The magnetization curve of the spin-(1, ½) XXZ two-leg ladder with single-ion anisotropy

Each cell n ∈ ℤ has spins aₙ and bₙ of lengths 1 and ½ (ħ = 1), and

H = H₀ − h Sᶻ_total, with H₀ = Σₙ [aˣₙaˣₙ₊₁ + aʸₙaʸₙ₊₁ + bˣₙbˣₙ₊₁ + bʸₙbʸₙ₊₁ − 0.5 (aᶻₙaᶻₙ₊₁ + bᶻₙbᶻₙ₊₁) + 2 (aˣₙbˣₙ + aʸₙbʸₙ) − aᶻₙbᶻₙ + 0.5 (aᶻₙ)²].

Bound M, the ground state's Sᶻ per cell, for h ≥ 0.

Bounds on energies, M and h are rounded outwards (lower ones down, upper ones up). Widths come from the printed bounds.

Let e(h) be the ground-state energy per cell. At h = 1.2, the translates of

K = aˣ₁aˣ₂ + aʸ₁aʸ₂ + bˣ₁bˣ₂ + bʸ₁bʸ₂ − 0.5 aᶻ₁aᶻ₂ − 0.5 bᶻ₁bᶻ₂ + aˣ₁bˣ₁ + aʸ₁bʸ₁ + aˣ₂bˣ₂ + aʸ₂bʸ₂ − 0.5 aᶻ₁bᶻ₁ − 0.5 aᶻ₂bᶻ₂ + 0.25 (aᶻ₁)² + 0.25 (aᶻ₂)² − 0.6 aᶻ₁ − 0.6 aᶻ₂ − 0.6 bᶻ₁ − 0.6 bᶻ₂

add up to H. The lowest sectors of K begin at −2.291 for total Sᶻ = 0 (10 states), −2.704 for 1 (8), −(78 + 5√41)/40 ≈ −2.7504 for 2 (4) and −2.425 for 3 (1). So e(1.2) ≥ −2.751.

Below, L ≤ e comes in the same way from clusters of up to nine spins, with optimized weights. These are separate certificates, which are not printed, and L(1.2) = −2.673 improves on the bound from K. A matrix-product state with ⟨H₀⟩ ≤ ε and magnetization m (both rounded safely) gives e ≤ U = ε − hm, rounded up. Reversing all spins shows that M ≥ 0 for h > 0. A ground state at h is a trial state at h′, so (h′ − h)M ≤ U(h) − L(h′), and the best h′ on each side gives the last column. A cluster certificate proves M = 1.5 for h > 1.851.

h | ε | m | U | L | proved M
0 | −2.1175 | 0 | −2.1175 | −2.15 | within ±0.22
0.2 | −2.1028 | 0.1466 | −2.1321 | −2.162 | 0 to 0.37
0.4 | −2.0587 | 0.2935 | −2.1761 | −2.205 | 0.07 to 0.51
0.6 | −1.9851 | 0.4407 | −2.2495 | −2.28 | 0.22 to 0.66
0.8 | −1.8816 | 0.5885 | −2.3524 | −2.38 | 0.36 to 0.79
1 | −1.7466 | 0.7385 | −2.4851 | −2.51 | 0.52 to 0.94
1.2 | −1.5788 | 0.891 | −2.648 | −2.673 | 0.69 to 1.08
1.4 | −1.3752 | 1.0476 | −2.8418 | −2.863 | 0.84 to 1.20
1.6 | −1.1289 | 1.2116 | −3.0674 | −3.08 | 1.02 to 1.35
1.8 | −0.8049 | 1.4017 | −3.3279 | −3.3358 | 1.23 to 1.49
2 | −0.625 | 1.5 | −3.625 | −3.625 | 1.5

The trial magnetization rises at every step of this grid until it saturates.

At h = 1, the rows 0.8 and 1.2 give (−2.38 + 2.4851)/0.2 ≤ M ≤ (−2.4851 + 2.673)/0.2. That interval depends on the cluster (a run of sites in the order a₁, b₁, a₂, …) as follows.

best of up to three clusters of each length, by the sum of both L | L(0.8) | L(1.2) | M(1) | width, as a part of saturation | time
a₁…b₂ | −2.505 | −2.751 | 0 to 1.33 | 89% | 0.06 s
a₁…a₃ | −2.422 | −2.715 | 0.31 to 1.15 | 56% | 0.2 s
a₁…b₃ | −2.42 | −2.708 | 0.32 to 1.12 | 53% | 0.2 s
a₁…a₄ | −2.393 | −2.683 | 0.46 to 0.99 | 35% | 1 s
a₁…b₄ | −2.389 | −2.675 | 0.48 to 0.95 | 31% | 3 s
first table (up to 9 spins) | −2.38 | −2.673 | 0.52 to 0.94 | 28% | 11 s

The rounded table can't prove an exactly flat plateau, but it limits how wide one can be. A state of magnetization M has ⟨H₀⟩ ≥ L + hM for every row of the first table. To be a ground state it must lie at or below every trial energy, which is possible only between the fields listed here for chosen values of M.

M | ⟨H₀⟩ ≥ | lowest h | highest h
0 | −2.15 | 0 | (−2.0587 + 2.15)/0.2935 ≤ 0.32
1/2 | −1.98 | (−1.98 + 2.0587)/(0.5 − 0.2935) ≥ 0.38 | (−1.7466 + 1.98)/(0.7385 − 0.5) ≤ 0.98
1 | −1.463 | (−1.463 + 1.7466)/(1 − 0.7385) ≥ 1.08 | (−1.1289 + 1.463)/(1.2116 − 1) ≤ 1.58